Exact dimer ground states of a spin-(½, ½, 1, 1) chain with two dimers per cell

Each cell n ∈ ℤ has spins aₙ, bₙ, cₙ and dₙ of lengths ½, ½, 1 and 1 (ħ = 1), in that order. With Tₙ = aₙ + bₙ and Uₙ = cₙ + dₙ,

H = D + λV, D = Σₙ [0.5 Tₙ² + 0.5 Uₙ²], V = Σₙ [dₙ·Uₙ₊₁ + aₙ₊₁·Uₙ + bₙ₊₁·Uₙ].

Singlets on these dimers have energy 0. Bracket the range −λ₋ ≤ λ ≤ λ₊ in which no state is lower.

Bounds are rounded outwards (lower ones down, upper ones up), but values after ≈ are rounded to the nearest. Percentages come from the printed bounds.

If C is a spin, or a sum of spins, outside a dimer of total spin T, and has length at most ℓ, then −r T²/2 ≤ C·T ≤ ℓ T²/2, with r = 1 for ℓ = ½ and ℓ + 1 otherwise, the triplet being the worst case. H ≥ 0 as long as each dimer's term in D pays for its terms in λV.

For λ > 0, the terms of V, grouped by dimer, obey (dₙ₋₁ + aₙ₊₁ + bₙ₊₁)·Uₙ ≥ −3 Uₙ²/2, so λ₊ ≥ 1/3. H is also the sum of the translates of

0.5 T₂² + 0.15 U₁² + 0.35 U₂² + λ[d₁·U₂ + a₂·U₁ + b₂·U₁],

which on c₁…d₂ first turns negative at |λ| = 0.5482 for total spin 0, 0.5460 for 1, 0.7710 for 2 and 1.1102 for 3 (and no sooner for any other), so λ₊ ≥ 0.546.

Any state with ⟨λV⟩ < 0 wins once |λ| > ⟨D⟩/|⟨V⟩|. Trial states that gained little or nothing are left out. As a product state that repeats every two cells, couple d₁ + a₃ (spin 3/2) with c₂ to total spin ½, pointing up, so that ⟨d₁·c₂⟩ = −5/3, ⟨c₂·a₃⟩ = −5/6, ⟨dᶻ₁⟩ = 5/9, ⟨aᶻ₃⟩ = 5/18 and ⟨cᶻ₂⟩ = −1/3; likewise d₂ + a₄ with c₃, pointing down; point b₁ up and b₂ down. Per cell this has ⟨D⟩ = 83/27 and ⟨V⟩ = −92/27, so λ₊ ≤ 83/92 ≈ 0.9022. The best state of a finite run, with singlets elsewhere, gives λ₊ ≤ 0.7753 on c₁…b₃ (total spin 0). Matrix-product states of bond dimension χ give λ₊ ≤ 2.0697/2.7207 ≤ 0.7608 (χ = 8) and 0.7170/1.0162 ≤ 0.7056 (χ = 16). Sharing each term among its copies in a cluster, equally or optimally, gives these lower bounds on λ₊:

best cluster tried of each length | equal shares | optimized | short of 0.7056 by | time
c₁…d₂ | 0.4999 | 0.546 | 23% | 0.05 s
b₁…d₂ | 0.4999 | 0.546 | 23% | 0.07 s
c₁…b₃ | 0.4999 | 0.550 | 22% | 0.2 s
d₁…d₃ | 0.430 | 0.640 | 9.3% | 1 s
d₁…a₄ | 0.444 | 0.640 | 9.3% | 7 s

So 0.64 ≤ λ₊ ≤ 0.7056. The lower bound comes from the row d₁…d₃, and the upper from the state with χ = 16, by separate certificates that are not printed.

For λ < 0, the terms of −V, grouped by dimer, obey −(dₙ₋₁ + aₙ₊₁ + bₙ₊₁)·Uₙ ≥ −2 Uₙ²/2, so λ₋ ≥ 1/2.

As a product state that repeats every cell, point a₁, b₁, c₁, d₁ up. Per cell this has ⟨D⟩ = 4 and ⟨V⟩ = 4, so λ₋ ≤ 1. Clusters give these lower bounds on λ₋:

best cluster tried of each length | equal shares | optimized | short of 1 by | time
c₁…d₂ | 0.6929 | 0.848 | 15% | 0.03 s
d₁…b₃ | 0.7499 | 0.9999 | 0.010% | 0.03 s

So 0.9999 ≤ λ₋ ≤ 1. The lower bound comes from the row d₁…b₃, by a separate certificate that is not printed.